Sum-rule bounds on the polarizability of NaBe

NaBe has a bond of 2.90 Å, with z pointing from Na to Be. Ĥ is the Coulomb Hamiltonian of 3 electrons in all 26 cc-pVDZ orbitals outside a frozen core of 12 electrons, where Hartree–Fock (ROHF) fills 5σ² 6σ¹. Its rounded integrals define a finite-basis problem, not the continuum one. Energies are in Eh, with totals counted from E(ROHF) = −176.419 Eh. The lowest spin-averaged Fock levels are 5σ −0.321 (80% on Be), 6σ −0.069 (74% on Na), 2π 0.024 (78% on Na), 7σ 0.041, 8σ 0.065 and 3π 0.076. Percentages are uncertified weights of orbitals on atoms and, below, of vectors in excitations i → a of the ROHF determinant (only the largest are listed).

ψ is the lowest of 1628 ²A₁ states (in C₂v). An excited state n, at ω above it, has strength s = |⟨n|Z|ψ⟩|², where Z sums the electrons' coordinates. Bound α_zz = 2Σs/ω, and likewise α_xx, in atomic units, from the sums m_k = Σsωᵏ, which are expectation values in ψ, and a sharp floor under ω. Bounds are rounded outwards. Widths are taken from the printed bounds; other table entries, intermediate steps and diagnostics use unrounded values.

Z takes ψ into 1627 excited ²A₁ states, as 66% 6σ → 7σ, 7.1% 5σ → 6σ and 7.1% 6σ → 9σ. The lowest (70% 6σ → 7σ) has ω ≥ Δ = 0.051. Both ψ and Δ come from an untimed diagonalization, and are then verified. The sums are m₀ = 14.0686, m₁ = 1.44075, m₂ = 0.271558 and m₃ = 0.0968992. Putting every ω at Δ gives Unsöld's α_zz ≤ 2m₀/Δ = 28.137/0.051 ≈ 552. The mean is a₁ = m₁/m₀ = 0.10241, so by convexity α_zz ≥ 28.137/0.10241 ≈ 274. With the variance b₁² = m₂/m₀ − a₁² ≈ 0.008815, the worst case is a 2×2 matrix with elements a₁, b₁ and a* that has one level at Δ. That needs a* = 0.051 + 0.008815/(0.10241 − 0.051) ≈ 0.2225, so α_zz ≤ 28.137/(0.10241 − 0.008815/0.2225) ≈ 449. From m₃ the true element is a₂ ≈ 0.4547, and 28.137/(0.10241 − 0.008815/0.4547) ≈ 338 is a lower bound again. In general the sums through m_2k fix k Lanczos steps, and α_zz = 2m₀/(a₁ − b₁²/(a₂ − b₂²/…)). As the derivatives of 1/ω alternate in sign, this is too low when cut off after a_k (Gauss), and too high when closed by the a* that puts a pole at Δ (Radau):
k | a_k | b_k | a* | α_zz ≥ | ≤ | width/middle
1 | 0.1024 | 0.09389 | 0.2225 | 274 | 449 | 48%
2 | 0.4547 | 0.3112 | 0.4680 | 338 | 422 | 22%
3 | 0.7265 | 0.3692 | 0.5784 | 375 | 413 | 9.6%
4 | 1.072 | 0.5654 | 0.6980 | 388 | 409 | 5.3%
5 | 1.203 | 0.5276 | 0.6017 | 396 | 407 | 2.7%
6 | 1.054 | 0.6204 | 0.9026 | 399.6 | 405.2 | 1.4%
7 | 1.360 | 0.6148 | 0.8779 | 402.0 | 404.8 | 0.69%
8 | 1.216 | 0.5104 | 0.8210 | 403.5 | 404.7 | 0.30%
9 | 1.268 | 0.5676 | 0.7722 | 404.07 | 404.54 | 0.12%

The 9 steps take 33 ms. At k = 2, Gauss puts the rounded strengths 13.24 at 0.079 and 0.83 at 0.478, and Radau 9.59 at 0.051, 4.34 at 0.195 and 0.13 at 0.779. The uncertified spectrum's main lines are 8.23 at 0.051 (70% 6σ → 7σ), 2.39 at 0.107 (40% 6σ → 8σ) and 0.913 at 0.110 (43% 6σ → 8σ). Radau's pole at Δ gives 89% of its bound, and the real level 80% of α_zz. The upper side has 20% of the unrounded slack. The oscillator strengths sum to 2m₁ = 2.88, against 3 active electrons.

X takes ψ into 1462 excited ²B₁ states, as 22% 6σ → 2π, 22% 5σ → 2π and 16% 5σ → 3π. The lowest (67% 6σ → 2π) has ω ≥ Δ = 0.035. Here m₀ = 8.446, so α_xx ≤ 16.89/0.035 ≈ 483, and then:
k | a_k | b_k | a* | α_xx ≥ | ≤ | width/middle
1 | 0.1638 | 0.1041 | 0.1191 | 103 | 232 | 77%
2 | 0.4858 | 0.3423 | 0.3545 | 119 | 180 | 41%
3 | 0.6340 | 0.3214 | 0.4047 | 132 | 165 | 22%
4 | 0.9389 | 0.5109 | 0.5236 | 137 | 158 | 14%
5 | 1.273 | 0.6849 | 0.6612 | 140 | 153 | 8.9%
6 | 1.255 | 0.6281 | 0.6994 | 142.5 | 150.1 | 5.2%

By each table's last row, the anisotropy α_zz − α_xx lies in [253.97, 262.04], and its sign is settled at k = 1. The mean, (α_zz + 2α_xx)/3, lies in [229.6, 235.0]. At a frequency ν < 0.051, 2/ω becomes 1/(ω − ν) + 1/(ω + ν). At k = 9, the ν² coefficient of α_zz lies in [127176, 128861], and α_zz(ν) in:
ν | k = 1 | k = 2 | k = 9
0.015 | [280, 489] | [351, 457] | [435.22, 436.18]
0.031 | [302, 698] | [400, 643] | [592.1, 598.1]
0.046 | [344, 2301] | [511, 2065] | [1631, 1814]

Changing Na–Be from 2.90 Å, with new orbitals:
Na–Be | Δ | m₀ | a₁ | b₁ | α_zz at k = 1 | at k = 9
2.50 Å | 0.051 | 13.13 | 0.1134 | 0.111 | [231, 412] | [364.76, 365.28]
3.40 Å | 0.054 | 14.11 | 0.09925 | 0.0834 | [284, 430] | [391.14, 391.66]
3.90 Å | 0.061 | 13.30 | 0.1036 | 0.0825 | [256, 366] | [340.67, 340.90]
4.60 Å | 0.068 | 12.19 | 0.1119 | 0.0861 | [217, 303] | [286.270, 286.345]

So α_zz is higher at 2.90 Å than at any other value shown.